Interstitial ordering on the simple cubic lattice, with a hard core, V₃, V₄ and V₆

The infinite simple cubic lattice consists of the integer points (x, y, z), with metric R² = x² + y² + z². Each site has an occupation n = 0 or 1, and H = Σ V nᵢnⱼ, counting each pair once, with couplings labelled by symmetry class. No two particles may form a pair of class 1 or 2. The particles model guest atoms in the large cages of a perovskite framework, ignoring any lower symmetry of the host.

class | R² | example | pairs per site
1 | 1 | (0,0,0) to (1,0,0) | 3
2 | 2 | (0,0,0) to (1,1,0) | 6
3 | 3 | (0,0,0) to (1,1,1) | 4
4 | 4 | (0,0,0) to (2,0,0) | 3
6 | 6 | (0,0,0) to (2,1,1) | 12

Bound the least energy per site E₀ at each filling θ from 0 to close packing, for (V₃, V₄, V₆) = (−10, 7, 1), (8, 3, −5), (6, 5, 1) and (4, 3, 3).

With spatial averages θ = ⟨n⟩ and P = ⟨nᵢnⱼ⟩, the energy per site is E = 4V₃P₃ + 3V₄P₄ + 12V₆P₆. An inequality that holds in every state of a small cluster can be averaged over all the cluster's symmetry images. That makes it a linear constraint on these moments in any configuration, periodic or not. Below, a, b, c, … are the values on a cluster's sites, in order, and brackets give the classes of their pairs. Coexisting domains of two structures attain the chord between their points (θ, E). Kanamori's method proves a chord to be E₀ by writing E minus the chord as a sum of nonnegative terms.

For (−10, 7, 1), E = −40P₃ + 21P₄ + 12P₆. A search of periodic cells suggests these structures, with moments (θ, P₃, P₄, P₆):
I: the empty lattice; (0, 0, 0, 0); E = 0
II: particles only at (0,0,0), (1,1,3), with periods (2,2,0), (2,0,2), (0,2,2) (16-site cell); (1/8, 1/16, 0, 0); E = −5/2
III: particles only at (0,0,0), with periods (1,1,1), (1,−1,1), (−1,1,1) (4-site cell); (1/4, 1/4, 1/4, 0); E = −19/4

On the triangle a (0,0,0), b (2,0,0), c (1,1,1) [ac, bc in class 3; ab in 4], the integer N = a+b−c has ⟨N⟩ = θ and ⟨N²⟩ = 3θ − 4P₃ + 2P₄, so N(N−1) ≥ 0 gives L₁ = θ − 2P₃ + P₄ ≥ 0.
Chord I–II is exact, as E + 20θ = 20L₁ + P₄ + 12P₆ ≥ 0.
On the 8-site cluster a (0,0,−1), b (0,−1,0), c (−1,0,0), d (1,0,0), e (0,1,0), f (0,0,1), g (−1,1,1), k (1,1,1) [ab, ac, ad, ae, bc, bd, bf, ce, cf, cg, de, df, dk, ef, eg, ek, fg, fk excluded; af, be, cd, gk in 4; ag, ak, bg, bk, ck, dg in 6], N = a+b+c+d+e+f+g+k has ⟨N⟩ = 8θ and ⟨N²⟩ = 8θ + 8P₄ + 12P₆, so (N−1)(N−2) ≥ 0 gives L₂ = 1 − 8θ + 4P₄ + 6P₆ ≥ 0.
Chord II–III is exact, as E − (−18θ − 1/4) = 20L₁ + (1/4)L₂ + (21/2)P₆ ≥ 0.
On the square a (0,0,0), b (1,0,0), c (0,1,0), d (1,1,0) [all pairs excluded], only one particle fits, so L₃ = 1 − 4θ ≥ 0.
Also 1/4 − θ = (1/4)L₃, so III is close-packed.

So at chemical potential μ the ground state has θ = 1/8 for −20 < μ < −18. A linear program at fixed θ also bounds E₀, starting from the range that the one-site moment leaves each term alone (Fréchet's inequalities). The table gives its bound at the θ of II and III as larger clusters are admitted, and the worst gap there, relative to |E| = 19/4 of III.

θ | 1/8 | 1/4 | gap
each term alone (Fréchet) | −5 | −10 | 111%
plus L on ≤ 3 sites | −5/2 | −5 | 5.3%
plus L on ≤ 4 sites | −5/2 | −5 | 5.3%
plus L on ≤ 8 sites | −5/2 | −19/4 | 0

For (8, 3, −5), E = 32P₃ + 9P₄ − 60P₆. The candidates are:
I: θ = 0, E = 0
IV: particles only where 3x + 5y − z ≡ 0 mod 12 (12-site cell); (1/12, 0, 0, 1/36); E = −5/3
V: particles only at (0,0,0), with periods (2,0,0), (0,2,0), (1,1,2) (8-site cell); (1/8, 0, 1/12, 1/24); E = −7/4
VI: particles only where 3x + y + 2z ≡ 0 mod 7 (7-site cell); (1/7, 1/28, 0, 1/28); E = −1
III: θ = 1/4, E = 41/4

On a (−1,−1,−1), b (0,0,0), c (1,0,0), d (0,1,0), e (0,0,1) [bc, bd, be, cd, ce, de excluded; ab in 3; ac, ad, ae in 6], N = b+c+d+e−a has ⟨N⟩ = 3θ and ⟨N²⟩ = 5θ − 2P₃ − 6P₆, so N(N−1) ≥ 0 gives L₄ = θ − P₃ − 3P₆ ≥ 0.
Chord I–IV is exact, as E + 20θ = 20L₄ + 52P₃ + 9P₄ ≥ 0.
On a (0,0,−1), b (1,0,−1), c (0,1,−1), d (1,1,−1), e (0,−1,0), f (1,−1,0), g (−1,0,0), k (0,0,0), l (1,0,0), m (2,0,0), o (−1,1,0), p (0,1,0), r (1,1,0), s (2,1,0), t (0,2,0), u (1,2,0), v (0,0,1), w (1,0,1), β (0,1,1), γ (1,1,1), add these lines, whose means follow the arrows:
  2(a + b + c + d + v + w + β + γ) − (e + f + g + m + o + s + t + u) − 2(k + l + p + r) → 0
  3(af + ao + be + bs + cg + cu + dm + dt + ew + fv + gβ + mγ + ov + sw + tγ + uβ) − 2(ar + bp + cl + dk + kγ + lβ + pw + rv) → 32P₃
  av + bw + cβ + dγ + ep + fr + gl + km + kt + lu + or + ps → 12P₄
  −3(as + au + bo + bt + cf + cm + de + dg + eγ + fβ + gγ + mβ + ow + sv + tw + uv) − 6(aγ + bβ + cw + dv) → −72P₆
  em + eo + er + fg + fp + fs + gr + gt + ks + ku + lo + lt + mp + mu + ou + st − 2(aw + aβ + bv + bγ + cv + cγ + dw + dβ) → 0, in a further class 5, with R² = 5
Over 479 allowed states the least sum is −2, so L₅ = 1 + 16P₃ + 6P₄ − 36P₆ ≥ 0.
Chord IV–V is exact, as E − (−2θ − 3/2) = 2L₄ + (3/2)L₅ + 10P₃ ≥ 0.
On the cube a (0,0,0), b (1,0,0), c (0,1,0), d (1,1,0), e (0,0,1), f (1,0,1), g (0,1,1), k (1,1,1) [ab, ac, ad, ae, af, ag, bc, bd, be, bf, bk, cd, ce, cg, ck, df, dg, dk, ef, eg, ek, fg, fk, gk excluded; ak, bg, cf, de in 3], N = a+b+c+d+e+f+g+k has ⟨N⟩ = 8θ and ⟨N²⟩ = 8θ + 8P₃, so (N−1)(N−2) ≥ 0 gives L₆ = 1 − 8θ + 4P₃ ≥ 0.
On a (1,1,−1), b (0,0,0), c (1,0,0), d (2,0,0), e (0,1,0), f (1,1,0), g (2,1,0), k (0,2,0), l (1,2,0), m (2,2,0), o (0,0,1), p (1,0,1), r (2,0,1), s (0,1,1), t (1,1,1), u (2,1,1), v (0,2,1), w (1,2,1), β (1,1,2), add:
  4(m + r + v) + 3b + β − (a + d + k + o) − 2(g + l + p + s + u + w) − 3(c + e + f + t) → −12θ
  6am + 5(ab + rβ + vβ) + 2(cs + cu + ep + ew) + ad + ak + dt + fo + gp + gw + kt + ls + lu + oβ − 3bt − 4(fr + fv + mt) → 24P₃
  2(cl + eg) + at + bd + bk + dm + km + or + ov + pw + su − fβ → 12P₄
  −(ao + dβ + kβ) − 4(bu + bw + cv + er) − 5(ar + av + bβ + gv + lr + mp + ms) − 6mβ → −60P₆
  2(cw + eu) + au + aw + bg + bl + ck + cm + de + dl + em + gk + gs + lp + ou + ow + pv + rs − (gβ + lβ) − 4(br + bv) − 5(mr + mv) → 0, in class 5
Over 428 allowed states the least sum is −3, so L₇ = 1 − 4θ + 8P₃ + 4P₄ − 20P₆ ≥ 0.
Chord V–VI is exact, as E − (42θ − 7) = 5L₄ + (19/4)L₆ + (9/4)L₇ ≥ 0.
On the centred octahedron a (0,0,−1), b (0,−1,0), c (−1,0,0), d (0,0,0), e (1,0,0), f (0,1,0), g (0,0,1) [ab, ac, ad, ae, af, bc, bd, be, bg, cd, cf, cg, de, df, dg, ef, eg, fg excluded; ag, bf, ce in 4], N = a+b+c+d+e+f+g has ⟨N⟩ = 7θ and ⟨N²⟩ = 7θ + 6P₄, so (N−1)(N−2) ≥ 0 gives L₈ = 1 − 7θ + 3P₄ ≥ 0.
Chord VI–III is exact, as E − (105θ − 16) = 20L₄ + 13L₆ + 3L₈ ≥ 0.
So θ = 1/12 for −20 < μ < −2, θ = 1/8 for −2 < μ < 42 and θ = 1/7 for 42 < μ < 105. At θ = 1/4 the linear program's bound, with Fréchet's inequalities always kept, drops from 41/4 to 5/4 without L₄ and −3/4 without L₆. No other single L matters there.

For (6, 5, 1), E = 24P₃ + 15P₄ + 12P₆. The candidates are:
I: θ = 0, E = 0
VII: particles only at (0,0,0), with periods (1,0,2), (−1,2,0), (2,2,0) (12-site cell); (1/12, 0, 0, 0); E = 0
VIII: particles only where 2x + 4y − z ≡ 0 mod 10 (10-site cell); (1/10, 0, 0, 1/120); E = 1/10
IX: particles only at (0,0,0), with periods (2,0,0), (1,2,0), (1,0,2) (8-site cell); (1/8, 0, 1/24, 0); E = 5/8
VI: θ = 1/7, E = 9/7
III: θ = 1/4, E = 39/4

Chord I–VII is exact, as E = 24P₃ + 15P₄ + 12P₆ ≥ 0.
On a (1,1,−1), b (0,0,0), c (1,0,0), d (2,0,0), e (0,1,0), f (1,1,0), g (2,1,0), k (0,2,0), l (1,2,0), m (2,2,0), o (0,0,1), p (1,0,1), r (2,0,1), s (0,1,1), t (1,1,1), u (2,1,1), v (0,2,1), w (1,2,1), β (2,2,1), γ (1,1,2), add:
  3(a + γ) − 2(b + d + k + m + o + r + v + β) − 3(c + e + g + l + p + s + u + w) − 4(f + t) → −42θ
  2(bt + cs + cu + dt + ep + ew + fo + fr + fv + fβ + gp + gw + kt + ls + lu + mt) + ab + ad + ak + am + oγ + rγ + vγ + βγ → 40P₃
  7(cl + eg + pw + su) + bd + bk + dm + km + or + ov + rβ + vβ − 3(at + fγ) → 30P₄
  ao + ar + av + aβ + bu + bw + bγ + cv + cβ + ds + dw + dγ + er + eβ + go + gv + kp + ku + kγ + lo + lr + mp + ms + mγ → 24P₆
  2(cw + eu + gs + lp) + bg + bl + br + bv + ck + cm + de + dl + do + dβ + em + gk + ko + kβ + mr + mv + ou + ow + pv + pβ + rs + rw + sβ + uv − 4(ap + as + au + aw + cγ + eγ + gγ + lγ) → 0, in class 5
Over 578 allowed states the least sum is −4, so L₉ = 2 − 21θ + 20P₃ + 15P₄ + 12P₆ ≥ 0.
Chord VII–VIII is not proved: E − (6θ − 4/7) = (2/7)L₉ + (128/7)P₃ + (75/7)P₄ + (60/7)P₆ ≥ 0 falls 1/14 short, at moments (2/21, 0, 0, 0) for which no structure was found.
Chord VIII–IX is exact, as E − (21θ − 2) = L₉ + 4P₃ ≥ 0.
On a (0,0,−1), b (−1,−1,0), c (0,−1,0), d (1,−1,0), e (−1,0,0), f (0,0,0), g (1,0,0), k (−1,1,0), l (0,1,0), m (1,1,0), o (0,−1,1), p (−1,0,1), r (0,0,1), s (1,0,1), t (0,1,1), add:
  a − (b + c + d + e + g + k + l + m) − 2(f + o + p + r + s + t) → −19θ
  br + cp + cs + dr + eo + et + go + gt + kr + lp + ls + mr → 12P₃
  3(ot + ps) + bd + bk + dm + km − ar → 9P₄
  bs + bt + dp + dt + ko + ks + mo + mp → 8P₆
  ct + es + gp + lo − (ao + ap + as + at) → 0, in class 5
Over 149 allowed states the least sum is −2, so L₁₀ = 2 − 19θ + 12P₃ + 9P₄ + 8P₆ ≥ 0.
On a (1,0,−1), b (0,1,−1), c (1,1,−1), d (0,0,0), e (1,0,0), f (2,0,0), g (0,1,0), k (1,1,0), l (2,1,0), m (0,2,0), o (1,2,0), p (0,0,1), r (1,0,1), s (0,1,1), t (1,1,1), u (2,1,1), v (1,2,1), add:
  −(c + l + o) − 2(d + e + g + k + p + r + s + t) → −19θ
  2(cd + dt + es + gr + kp + lr + os) → 14P₃
  ar + bs + ct + df + dm + eo + gl + rv + su → 9P₄
  2(cp + lp + op) → 6P₆
  cr + cs + dl + do + ls + or − (ao + bl + cu + cv + fo + lm) → 0, in class 5
Over 212 allowed states the least sum is −2, so L₁₁ = 2 − 19θ + 14P₃ + 9P₄ + 6P₆ ≥ 0.
Chord IX–VI is exact, as E − (37θ − 4) = (2/3)L₆ + L₁₀ + (2/3)L₁₁ ≥ 0.
On a (0,0,−1), b (0,−1,0), c (−1,0,0), d (0,0,0), e (1,0,0), f (0,1,0), g (0,0,1), k (1,1,1) [ab, ac, ad, ae, af, bc, bd, be, bg, cd, cf, cg, de, df, dg, ef, eg, ek, fg, fk, gk excluded; dk in 3; ag, bf, ce in 4; ak, bk, ck in 6], N = a+b+c+d+e+f+g+k has ⟨N⟩ = 8θ and ⟨N²⟩ = 8θ + 2P₃ + 6P₄ + 6P₆, so (N−1)(N−2) ≥ 0 gives L₁₂ = 1 − 8θ + P₃ + 3P₄ + 3P₆ ≥ 0.
Chord VI–III is exact, as E − (79θ − 10) = 5L₆ + L₈ + 4L₁₂ ≥ 0.
So θ = 1/8 for 21 < μ < 37 and θ = 1/7 for 37 < μ < 79. This leaves out the structures next to an unproved chord. At θ = 1/4 the linear program's bound drops from 39/4 to 249/44 without L₆. No other single L matters there.

For (4, 3, 3), E = 16P₃ + 9P₄ + 36P₆. The candidates are:
I: θ = 0, E = 0
VII: θ = 1/12, E = 0
IX: θ = 1/8, E = 3/8
X: particles only at (0,0,0), (1,1,1), (1,1,3), with periods (2,2,0), (2,0,2), (0,2,2) (16-site cell); (3/16, 1/8, 1/8, 0); E = 25/8
III: θ = 1/4, E = 25/4

Chord I–VII is exact, as E = 16P₃ + 9P₄ + 36P₆ ≥ 0.
Chord VII–IX is not proved: E − (9θ − 6/7) = (3/7)L₉ + (52/7)P₃ + (18/7)P₄ + (216/7)P₆ ≥ 0 falls 3/28 short, at moments (2/21, 0, 0, 0) for which no structure was found.
On a (0,0,−1), b (1,0,−1), c (2,0,−1), d (1,1,−1), e (0,−1,0), f (1,−1,0), g (2,−1,0), k (0,0,0), l (1,0,0), m (2,0,0), o (0,1,0), p (1,1,0), r (2,1,0), s (1,2,0), t (1,−1,1), u (0,0,1), v (1,0,1), w (2,0,1), β (0,1,1), γ (1,1,1), ζ (2,1,1), η (1,0,2), add:
  −(k + m + β + ζ) − 3(d + s + t + η) − 4(b + f + p + v) − 6(o + r + u + w) − 8(l + γ) → −72θ
  2(bo + br + fu + fw + ov + pu + pw + rv) + kγ + lβ + lζ + mγ → 20P₃
  4(or + uw) + 3(dγ + ls + lη + tγ) + 2(bv + fp) → 24P₄
  4(ow + ru) + 3(du + dw + ot + oη + rt + rη + su + sw) + 2(ar + as + bβ + bζ + co + cs + ew + eη + fβ + fζ + gu + gη) → 56P₆
  4(bγ + fγ) + 2(bs + bu + bw + fo + fr + fη) − (dv + kr + kw + mo + mu + oζ + pt + pη + rβ + sv + uζ + wβ) − 2(av + cv + ep + gp) → 0, in class 5
Over 921 allowed states the least sum is −8, so L₁₃ = 2 − 18θ + 5P₃ + 6P₄ + 14P₆ ≥ 0.
Chord IX–X is exact, as E − (44θ − 41/8) = (17/8)L₆ + (3/2)L₁₃ + 15P₆ ≥ 0.
Chord X–III is exact, as E − (50θ − 25/4) = (9/4)L₂ + 4L₆ + (45/2)P₆ ≥ 0.
So θ = 3/16 for 44 < μ < 50. This leaves out the structures next to an unproved chord. At θ = 1/4 the linear program's bound drops from 25/4 to 239/44 without L₆. No other single L matters there.

The searches whose results were kept took 1 s, with candidate clusters and inequalities already listed.